Lattice gas on a chain with the infinite-range repulsion 256(3/4)ʳ, altered at short range

Each site of an infinite chain holds at most one classical particle, and every pair at distance r costs V(r) = 256(3/4)ʳ, except that V(2) = 171. Bound the least energy per site, E₀, over all configurations of density θ = 1/5, 2/7, 3/10 or 5/9.

Bounds, including those on the terms of a sum, are rounded outwards (lower ones down, upper ones up). Gaps come from the printed bounds.

Number the particles along the chain. The distance from one to its k-th successor is an integer with mean k/θ. If a potential U is convex, Jensen's inequality says that it costs least when that distance takes only the two nearest integers. Summing over k gives Hubbard's lower bound.

Here V = 192, 171, 108, 81, 243/4, 729/16, … is not convex, as its second difference is −42 at r = 2. The greatest convex U below V differs from it in U(2) = 150.

Another bound treats distances below R exactly, by a linear program over the frequencies of R-site windows. The positive tail can be dropped, or kept as a convex potential by extending it linearly inwards. For R = 3 the extension is 162 and 135 at r = 1 and 2, which leaves 30 and 36 for the windows. Hubbard's bound on the convex part is then added to theirs.

At θ = 1/5, k = 1 costs at least U(5) = 60.75 per particle. Each further step in k adds 5 to the distances, and all those terms add at least 18.901. The sum, times θ, gives E₀ ≥ 15.930. Particles at ⌊k/θ⌋ repeat 10000 and have just these distances, at all of which U = V, so they are a ground state, and the same series, rounded up, gives E₀ ≤ 15.931.

At θ = 2/7, k = 1 to 2 cost at least (U(3) + U(4))/2 = 94.5 and U(7) ≥ 34.171 per particle. Each further 2 in k adds 7 to the distances, and all those terms add at least 19.821. The sum, times θ, gives E₀ ≥ 42.426. Particles at ⌊k/θ⌋ repeat 1001000 and have just these distances, at all of which U = V, so they are a ground state, and the same series, rounded up, gives E₀ ≤ 42.427.

At θ = 3/10, k = 1 to 3 cost at least (2U(3) + U(4))/3 = 99, (U(6) + 2U(7))/3 ≥ 37.968 and U(10) ≥ 14.416 per particle. Each further 3 in k adds 10 to the distances, and all those terms add at least 9.033. The sum, times θ, gives E₀ ≥ 48.125. Particles at ⌊k/θ⌋ repeat 1001001000 and have just these distances, at all of which U = V, so they are a ground state, and the same series, rounded up, gives E₀ ≤ 48.126.

At θ = 5/9, k = 1 to 5 cost at least (U(1) + 4U(2))/5 = 158.4, (2U(3) + 3U(4))/5 = 91.8, (3U(5) + 2U(6))/5 = 54.675, (4U(7) + U(8))/5 ≥ 32.463 and U(9) ≥ 19.221 per particle. Each further 5 in k adds 9 to the distances, and all those terms add at least 28.555. The sum, times θ, gives E₀ ≥ 213.95. The most even pattern, 110101010 repeated, has E ≤ 223.29. Repeating 110110011011001100 does better, with E ≤ 217.57. So Hubbard's bound leaves a gap of 1.7% of that energy. The table gives the lower bounds from windows, with their gaps.

R | tail dropped | tail kept
3 | 72.33 (67%) | 216.28 (0.59%)
6 | 158.11 (27%) | 217.06 (0.23%)
8 | 183.92 (15%) | 217.06 (0.23%)
10 | 198.34 (8.8%) | 217.41 (0.074%)

So 217.41 ≤ E₀ ≤ 217.57.

The linear programs took 0.2 s.